Building a superpotential for a spiked oscillator in two dimensions, one function at a time

In the continuum in two dimensions, H = −∇² + V(r) (ħ = 1, mass ½), with V(r) = r² + 1/r⁴. Bound the lowest level E with m = 0 and with |m| = 2 by factorizing H. Errors are relative to the kinetic energy.

Bounds are rounded outwards (lower ones down, upper ones up). Errors come from the printed numbers, unless stated otherwise.

For m = 0 and any φ(r), let A = d/dr − 1/(2r) + φ. On reduced radial functions H = A†A + L, where L = V + φ′ + φ/r − φ², so E ≥ inf L (Barta), as A†A ≥ 0. If the solution of Au = 0 has a finite norm and energy, it gives the upper bound ⟨L⟩. Maximizing inf L is a convex problem. Of 34 candidate terms, each step adds the one that does best and can be rounded and proved in interval arithmetic, with near ties going to the shorter formula. A few of the others, picked by rank, are compared with it, using unrounded and uncertified optima. The tables give each step's bounds, L at a few radii, and the time to round and prove the lower bound. Errors are measured from the middle of the node count's interval.

1. Alone, r leaves an error of 142%. Using r/√(25 + r²) instead would make it about the same, and using r/(25 + r²) instead would make it about the same. With φ = 0.7r, L = 1/r⁴ + 1.4 + 0.51r² ≥ 2.6, tightest at r ≈ 1.3.
2. Adding e^(−2r) removes 84% of the error. That gain would be 87% as large with 1/r, 65% with r e^(−r²) and 14% with √r. With φ = 0.7r − 9.3e^(−2r), L = 1/r⁴ + 1.4 + 0.51r² − 9.3e^(−2r)/r + 18.6e^(−2r) + 13.02r e^(−2r) − 86.49e^(−4r) ≥ 4.07, tightest at r ≈ 0.73 and 1.7.
3. Adding r e^(−0.25r²) removes 40% of the error. That gain would be 91% as large with 1/r, 68% with a constant and 51% with √r. With φ = 0.9r − 8e^(−2r) − 0.38r e^(−0.25r²), L = 1/r⁴ + 1.8 + 0.19r² − 0.76e^(−0.25r²) + 0.874r²e^(−0.25r²) − 8e^(−2r)/r + 16e^(−2r) + 14.4r e^(−2r) − 0.1444r²e^(−0.5r²) − 6.08r e^(−r(2 + 0.25r)) − 64e^(−4r) ≥ 4.18, tightest at r ≈ 0.87 and 1.7.
4. Adding 1/r² removes 84% of the error. That gain would be 41% as large with √r. With φ = 0.935r − 3e^(−2r) − 0.34r e^(−0.25r²) − 0.927/r², φ′ = 0.935 + 6e^(−2r) + 0.17(r² − 2)e^(−0.25r²) + 1.854/r³ and L ≥ 4.318, tightest at r ≈ 1.5.
5. Adding 1/r removes 95% of the error. That gain would be 79% as large with r e^(−r). With φ = 0.986r + 0.76e^(−2r) − 0.003r e^(−0.25r²) − 0.9337/r² − 0.8273/r, φ′ = 0.986 − 1.52e^(−2r) + 0.0015(r² − 2)e^(−0.25r²) + 1.8674/r³ + 0.8273/r² and L ≥ 4.3436, tightest at r ≈ 1.2 and 2.1.

A validated node count gives 4.34491526 < E < 4.34491527, with a kinetic energy near 1.23.
step | lower | error | upper | error | L(0.6) | L(1) | L(1.5) | L(2) | L(3) | time
1 | 2.6 | 142% | ∞ | – | 9.30 | 2.91 | 2.75 | 3.50 | 6.00 | 7 ms
2 | 4.07 | 22% | ∞ | – | 4.74 | 4.35 | 4.12 | 4.21 | 6.14 | 20 ms
3 | 4.18 | 13% | ∞ | – | 5.73 | 4.21 | 4.20 | 4.19 | 4.39 | 50 ms
4 | 4.318 | 2.2% | 4.34525 | 0.027% | 4.338 | 4.367 | 4.319 | 4.354 | 4.326 | 80 ms
5 | 4.3436 | 0.11% | 4.3449207 | 0.00044% | 4.3444 | 4.3444 | 4.3442 | 4.3437 | 4.3631 | 0.1 s

Refitting without one term multiplies the final unrounded error by 460 (r), 3.7 (e^(−2r)), 1.0 (r e^(−0.25r²)), 130 (1/r²) and 22 (1/r). At step 5 the dual optimum (uncertified), the lowest-energy distribution that these terms can't rule out, puts probabilities 0.045, 0.573 and 0.382 at r ≈ 0.602, 1.21 and 2.07. Its ⟨r⟩ ≈ 1.51 and ⟨V⟩ ≈ 3.12 compare with the true 1.51 and 3.12.

For |m| = 2, L = V + φ′ + 5φ/r − φ².

1. Alone, r leaves an error of 8.9%. Using r/√(25 + r²) instead would make it 1.4 times as large, and using r/(25 + r²) instead would make it 1.9 times as large. With φ = 0.97r, L = 1/r⁴ + 5.82 + 0.0591r² ≥ 6.1, tightest at r ≈ 1.8. Here u = r^(5/2) exp(−0.485r²).
2. Adding 1/r² removes 94% of the error. That gain would be 86% as large with e^(−2r). With φ = 0.992r − 0.432/r², L = 0.813376/r⁴ − 1.296/r³ + 0.857088/r + 5.952 + 0.015936r² ≥ 6.331, tightest at r ≈ 1.2 and 2.3. Here u = r^(5/2) exp(−0.432/r − 0.496r²).
3. Adding r e^(−4r²) removes 59% of the error. That gain would be 87% as large with r e^(−2r). With φ = 0.992r − 0.448/r² − 0.84r e^(−4r²), L = 0.799296/r⁴ − 1.344/r³ + 0.888832/r + 5.952 + 0.015936r² − 0.75264e^(−4r²)/r − 5.04e^(−4r²) + 8.38656r²e^(−4r²) − 0.7056r²e^(−8r²) ≥ 6.3404, tightest at r ≈ 1.3 and 2.3.

A validated node count gives 6.346980 < E < 6.346981, with a kinetic energy near 2.76.
step | lower | error | upper | error | L(0.7) | L(1.3) | L(1.7) | L(2.3) | L(3) | time
1 | 6.1 | 8.9% | 6.48 | 4.8% | 10.01 | 6.27 | 6.11 | 6.17 | 6.36 | 7 ms
2 | 6.331 | 0.58% | 6.3486 | 0.059% | 6.793 | 6.333 | 6.336 | 6.331 | 6.343 | 20 ms
3 | 6.3404 | 0.24% | 6.34748 | 0.018% | 6.3508 | 6.3407 | 6.3432 | 6.3408 | 6.3518 | 60 ms

At step 2 the dual optimum (uncertified), the lowest-energy distribution that these terms can't rule out, puts probabilities 0.4939 and 0.5061 at r ≈ 1.179 and 2.276. Its ⟨r⟩ ≈ 1.73 and ⟨V⟩ ≈ 3.58 compare with the true 1.76 and 3.59.

These factorizations alone put the excitation energy between 1.9954 and 2.0039.